Rabi model with a Kerr term: bounds on ⟨a†a⟩

A doublet (σz = ±1, σ₊ = σ₋† = |↑⟩⟨↓|) couples to an untruncated oscillator a. In units of a's quantum,
H = a†a + 0.5σz + 0.02a†²a² + 1.5(a + a†)(σ₊ + σ₋).
Enclose ⟨a†a⟩ in the lowest of the states that H connects to |0,↓⟩ (no quanta).

Bounds are rounded outwards (lower ones down, upper ones up), and pivots are rounded down. Widths come from the printed numbers.

aσ₊ annihilates |0,↓⟩, and a†σ₊ and a†σ₋ alternately generate |0,↓⟩, |1,↑⟩, |2,↓⟩, |3,↑⟩, |4,↓⟩, …. In this chain d(n) = ⟨n|H|n⟩ and β(n) = ⟨n−1|H|n⟩², counting sites from 0.
|2j,↓⟩: d(2j) = 2j − 0.5 + 0.02(2j)(2j−1) = 0.08j² + 1.96j − 0.5, β(2j) = 2.25(2j).
|2j+1,↑⟩: d(2j+1) = (2j+1) + 0.5 + 0.02(2j+1)(2j) = 0.08j² + 2.04j + 1.5, β(2j+1) = 2.25(2j+1).
Thus d = −0.5, 1.5, 1.54, 3.62, 3.74, 5.9, 6.1, 8.34, … and β = 0, 2.25, 4.5, 6.75, 9, 11.25, 13.5, 15.75, ….

The lowest state is a trial state for H + εa†a, whose lowest level therefore obeys E(ε) ≤ E(0) + ε⟨a†a⟩. So E(0) is needed from above, and E(±ε) from below. The state ψ = (156, −178, 200, −143, 106, −59, 33, −15, 7, −2) has Σψ² = 132553 and Σdψ² = −12168 + 47526 + 61600 + 74025.38 + 42022.64 + 20537.9 + 6642.9 + 1876.5 + 422.38 + 43.76 = 242529.46, and the links subtract 2(27768√2.25 + 35600√4.5 + 28600√6.75 + 15158√9 + 6254√11.25 + 1947√13.5 + 495√15.75 + 105√18 + 14√20.25) ≥ 535106, so ⟨H⟩ ≤ (242529.46 − 535106)/132553 ≤ −2.2072. Its own value of a†a, (31684 + 80000 + 61347 + 44944 + 17405 + 6534 + 1575 + 392 + 36)/132553 ≈ 1.84, is no bound.

For ε = 0.05, d(2j) = 0.08j² + 2.06j − 0.5 and d(2j+1) = 0.08j² + 2.14j + 1.55. For any weight q > 0, a link can lower the energy by at most qψ(n)² + (β/q)ψ(n−1)², by a completed square. So H ≥ diag R, with R(n) = d(n) − q(n) − β(n+1)/q(n+1) and q(0) = 0. The weights q(2j) = 2j and q(2j+1) = 2j+1 give
R(2j) = 0.08j² + 2.06j − 0.5 − 2j − 2.25 = 0.08j² + 0.06j − 2.75,
R(2j+1) = 0.08j² + 2.14j + 1.55 − (2j+1) − 2.25 = 0.08j² + 0.14j − 1.7.
Beyond site 9, R(n) ≥ R(10) = −0.45 ≥ x = −2.1197, so there the pivots of H − x, eliminated inwards by p(n) = d(n) − x − β(n+1)/p(n+1), are at least q(n). From q(10) = 10, rounding down:
p(9): 13.5097 − 22.5/10 → 11.2597
p(8): 11.1397 − 20.25/11.2597 → 9.3412
p(7): 10.8097 − 18/9.3412 → 8.8827
p(6): 8.5197 − 15.75/8.8827 → 6.7465
p(5): 8.2697 − 13.5/6.7465 → 6.2686
p(4): 6.0597 − 11.25/6.2686 → 4.265
p(3): 5.8897 − 9/4.265 → 3.7795
p(2): 3.7597 − 6.75/3.7795 → 1.9737
p(1): 3.6697 − 4.5/1.9737 → 1.3897
p(0): 1.6197 − 2.25/1.3897 → 0.0006
All are positive, so E(0.05) ≥ −2.1197.

For ε = −0.05, d(2j) = 0.08j² + 1.86j − 0.5 and d(2j+1) = 0.08j² + 1.94j + 1.45. The same q gives R(2j) = 0.08j² − 0.14j − 2.75 and R(2j+1) = 0.08j² − 0.06j − 1.8. Beyond site 9, R(n) ≥ R(10) = −1.45 ≥ x = −2.3042, and from q(10) = 10:
p(9): 12.7942 − 22.5/10 → 10.5442
p(8): 10.5242 − 20.25/10.5442 → 8.6037
p(7): 10.2942 − 18/8.6037 → 8.202
p(6): 8.1042 − 15.75/8.202 → 6.1839
p(5): 7.9542 − 13.5/6.1839 → 5.7711
p(4): 5.8442 − 11.25/5.7711 → 3.8948
p(3): 5.7742 − 9/3.8948 → 3.4634
p(2): 3.7442 − 6.75/3.4634 → 1.7952
p(1): 3.7542 − 4.5/1.7952 → 1.2475
p(0): 1.8042 − 2.25/1.2475 → 0.0005
So E(−0.05) ≥ −2.3042.

Hence ⟨a†a⟩ ≥ (−2.1197 + 2.2072)/0.05 = 1.75 and ⟨a†a⟩ ≤ (−2.2072 + 2.3042)/0.05 = 1.94. With more digits in the energies, and ⟨a†a⟩ ≈ 1.84 as the scale:
last site kept | ε | lower | upper | width/⟨a†a⟩
4 | ±0.1 | 0.33 | 6.42 | 3.3
4 | ±0.01 | −11.9 | 15.6 | 15
4 | ±0.001 | −136 | 139 | 149
9 | ±0.1 | 1.67 | 2.04 | 0.20
9 | ±0.01 | 1.812 | 1.873 | 0.033
9 | ±0.001 | 1.71 | 1.97 | 0.14
15 | ±0.1 | 1.67 | 2.03 | 0.20
15 | ±0.01 | 1.825 | 1.861 | 0.020
15 | ±0.001 | 1.8408 | 1.8444 | 0.0020

The curvature −E″(0) ≈ 3.5 adds about 3.5|ε| to the width at small ε, while errors in the energies are divided by |ε|. From the row with last site 15 and ε = ±0.001, 1.8408 ≤ ⟨a†a⟩ ≤ 1.8444.